Closed-walk bounds for the Γ-matrix Kitaev model on a bond-depleted simple cubic lattice, K = (1, 1)

Spins 3/2, each with five anticommuting Hermitian matrices Γ that square to 1, sit on an infinite simple cubic lattice with 1/2 of its bonds removed. Its 3D cell has eight sites (A1 to A4, B1 to B4), and B2(1,0,1) is B2 shifted by (1,0,1) cells. Each cell's twelve bonds form two symmetry classes:
class 1, K₁ = 1: A1–A2, A1–A4, A2–A3, A3–A4 (making squares)
class 2, K₂ = 1: A1–B2(1,0,1), A1–B3, A2–B1, A2–B4(1,0,0), A3–B2, A3–B3(1,−1,0), A4–B1(1,−1,1), A4–B4 (making chains)
A site uses a different Γ for each of its bonds in H = Σ K ΓᵢΓⱼ. Bound the ground-state energy per site, e, without assuming a flux sector.

Bounds are rounded outwards (lower ones down, upper ones up). Gaps come from the printed bounds.

Kitaev's mapping turns H into free Majorana fermions with conserved bond signs uᵢⱼ = −uⱼᵢ = ±1. For the best signs, e = −⟨|ε|⟩/2, averaged over the eigenvalues ε of Mᵢⱼ = iKuᵢⱼ. Row sums show |ε| ≤ 4. The moments μₙ = ⟨εⁿ⟩ count closed walks, and odd loops cancel against their reverses. Let w₁ be the mean product of iu around these loops, from −1 (π flux) to 1:
w₁: A1–A2–A3–A4, one square a cell
With ΣK² = 4 at A1 and 2 at B1,
  μ₂ = 3
  μ₄ = 17 + w₁
  μ₆ = 114 + 18w₁
  μ₈ = 826 + 220w₁

Cauchy–Schwarz gives e ≥ −√μ₂/2 ≥ −0.8661. An even polynomial that touches t = |ε| from above at 1 and 5/2 uses more:
  1475 + 2211t² − 272t⁴ + 16t⁶ − 3430t = (t − 1)²(2t − 5)²(59 + 28t + 4t²) ≥ 0.
Averaging gives 3430⟨|ε|⟩ ≤ 5308 + 16w₁, which is at most 5324, at w₁ = 1. So e ≥ −1331/1715 > −0.7761.

For a trial sector, take u = 1 along each bond as listed, but −1 on A1–B2(1,0,1) and A2–B4(1,0,0), repeated in every cell. Then w₁ = −1, and this sector has μ₄ = 16 and μ₆ = 96. Hölder's inequality gives e ≤ −√(μ₂³/μ₄)/2 ≤ −0.6495, and polynomials under |ε| of degree 8, 12, 16, 20 and 32 give −0.6997, −0.7271, −0.7333, −0.7357 and −0.7397. An uncertified band sum is −0.7428.

Any even polynomial above |ε| on [0, 4] bounds e from below once every loop is given its worst flux. A linear program picks one of each degree, and Sturm's theorem checks it. The last two columns describe the uncertified optimum, and like the gap they use the loop relations.
degree | loop types | e ≥ | with loop relations | relative gap to −0.7397 | touches at t | w₁
2 | 0 | −0.8661 | −0.8661 | 17% | 1.7 | –
4 | 1 | −0.8329 | −0.8329 | 13% | 1.6, 4.0 | −1
6 | 1 | −0.7724 | −0.7724 | 4.4% | 1.0, 2.6 | −0.16
8 | 1 | −0.7672 | −0.7672 | 3.7% | 0.9, 2.5, 4.0 | −0.17
10 | 2 | −0.7567 | −0.7567 | 2.3% | 0.7, 2.1, 2.7 | −0.78
12 | 8 | −0.7564 | −0.7557 | 2.2% | 0.7, 2.0, 2.6, 4.0 | −0.91
14 | 13 | −0.7541 | −0.7530 | 1.8% | 0.6, 1.6, 2.4, 2.8 | −0.91
16 | 25 | −0.7537 | −0.7522 | 1.7% | 0.6, 1.5, 2.3, 2.8, 4.0 | −0.91
18 | 52 | −0.7528 | −0.7497 | 1.4% | 0.5, 1.1, 2.1, 2.6, 3.0 | −0.93
20 | 174 | −0.7527 | −0.7491 | 1.3% | 0.4, 1.1, 2.1, 2.6, 2.9, 4.0 | −0.93
The 6890 loop relations at degree 20 are among the linear inequalities that follow when two loops' signs fix that of a third.

The best lower bound is the table's entry for degree 20 with loop relations, from a separate polynomial that isn't printed. So −0.7491 ≤ e ≤ −0.7397. The 0.0094 between the bounds is too wide for this energy argument to fix the sign of w₁.